Seven quantum particles joined as a network of 10 bonds: bounds from springs

Seven distinguishable particles of mass 1 move in the two-dimensional continuum at zero total momentum. They are bonded along 12, 15, 23, 26, 27, 34, 45, 46, 57, 67, and H = Σpᵢ²/2mᵢ + Σ_bonds v(r), with ħ = 1. Bound the ground-state energy E for v = ln r and v = r.

Bounds are rounded outwards (lower ones down, upper ones up), and the constants in their formulas in the safe direction. Percentages come from the printed numbers.

If the kinetic energy is at least Σap², with each p conjugate to its bond, then E is at least the sum of the lowest levels e(a) of ap² + v. The naive split divides each particle's 1/2m equally among its bonds. Any springs kr²/2 on the bonds give a split that wastes nothing: if their ground state has ⟨r²⟩ = D on a bond, then a = kD²/2 and p = Σₗ⟨rₗ·r⟩pₗ/⟨r²⟩ (optimized Hall–Post). In the tables D, a and e are rounded down in turn, and sums count each bond of a row. For k = 1 the normal modes' z = ω² solve (z − 2)(z² − 8z + 14)(z³ − 10z² + 30z − 26) = 0, and are 1.52, 2, 2.59, 3.31, 5.17, 5.41, so Σω = ΣD ≈ 10.7.
bonds | naive a | D | a
12, 23 | 1/4 + 1/8 = 3/8 | 1.107132 | 0.612870
15, 34 | 1/4 + 1/6 = 5/12 | 1.130532 | 0.639051
26, 27 | 1/8 + 1/6 = 7/24 | 0.988924 | 0.488985
45 | 1/6 + 1/6 = 1/3 | 1.074702 | 0.577492
46, 57 | 1/6 + 1/6 = 1/3 | 1.060014 | 0.561814
67 | 1/6 + 1/6 = 1/3 | 1.027013 | 0.527377

For v = ln r, scaling gives e(a) ≥ 0.526508 + (ln a)/2. The best springs obey k ∝ 1/D, solved by iteration (0.07 s) and rounded.
bond | naive e | e at k = 1 | tuned k | D | a | e
12 (×2) | 0.0360 | 0.28170 | 0.84 | 1.19789 | 0.60267 | 0.27331
15 (×2) | 0.0887 | 0.30262 | 0.82 | 1.23376 | 0.62408 | 0.29076
26 (×2) | −0.0896 | 0.16879 | 1 | 1.00900 | 0.50904 | 0.18889
45 | −0.0228 | 0.25197 | 0.88 | 1.14595 | 0.57780 | 0.25224
46 (×2) | −0.0228 | 0.23821 | 0.91 | 1.11236 | 0.56299 | 0.23926
67 | −0.0228 | 0.20658 | 0.96 | 1.04862 | 0.52780 | 0.20698
Summing over bonds gives E ≥ −0.0210 (naive), 2.44119 (k = 1) and 2.44366 (tuned k). Parabolas α + 0.982 kr²/2 that touch v lie above it, so envelope theory gives Σα + Σω ≤ −4.3577 + 10.0935 × √0.982, and E ≤ 5.6446. A Gaussian with variances sD has ⟨H⟩ ≤ 2.5234/s + 5 ln s + 1.1777, so E ≤ 2.7586 at s = 0.505. Write it as exp(−ρ²/4s). Any function of this hyperradius ρ sees at most −0.84114∇² + 10 ln ρ − 10.818 in 12 dimensions, the operator that reproduces those terms, so E ≤ 2.6913.
Thus 2.44366 ≤ E ≤ 2.6913. Relative to ⟨T⟩ = 5, the three splits fall short by 54%, 5.0% and 5.0%, and the envelope misses by 59%. Tuning the springs closes under 1% of the gap left at k = 1.

For v = r, scaling gives e(a) ≥ 1.73721 a^(1/3). The best springs obey k ∝ 1/√D, solved by iteration (0.06 s) and rounded.
bond | naive e | e at k = 1 | tuned k | D | a | e
12 (×2) | 1.252 | 1.47562 | 0.93 | 1.144158 | 0.608730 | 1.47229
15 (×2) | 1.297 | 1.49634 | 0.92 | 1.172774 | 0.632683 | 1.49135
26 (×2) | 1.152 | 1.36862 | 1 | 0.997744 | 0.497746 | 1.37674
45 | 1.204 | 1.44666 | 0.95 | 1.103514 | 0.578427 | 1.44744
46 (×2) | 1.204 | 1.43345 | 0.96 | 1.082040 | 0.561989 | 1.43360
67 | 1.204 | 1.40354 | 0.98 | 1.037026 | 0.526957 | 1.40317
Summing over bonds gives E ≥ 12.218 (naive), 14.39826 (k = 1) and 14.39857 (tuned k). Parabolas α + 1 kr²/2 that touch v lie above it, so envelope theory gives Σα + Σω ≤ 5.241 + 10.424 × √1, and E ≤ 15.665. A Gaussian with variances sD has ⟨H⟩ ≤ 2.6060/s + 13.100 √s, so E ≤ 14.453 at s = 0.541. Functions of its hyperradius see at most −0.86867∇² + 3.8612 ρ in 12 dimensions, so E ≤ 14.440.
Thus 14.39857 ≤ E ≤ 14.440. Relative to the best upper bound, the three splits fall short by 15%, 0.29% and 0.29%, and the envelope misses by 8.5%. Tuning the springs closes under 1% of the gap left at k = 1.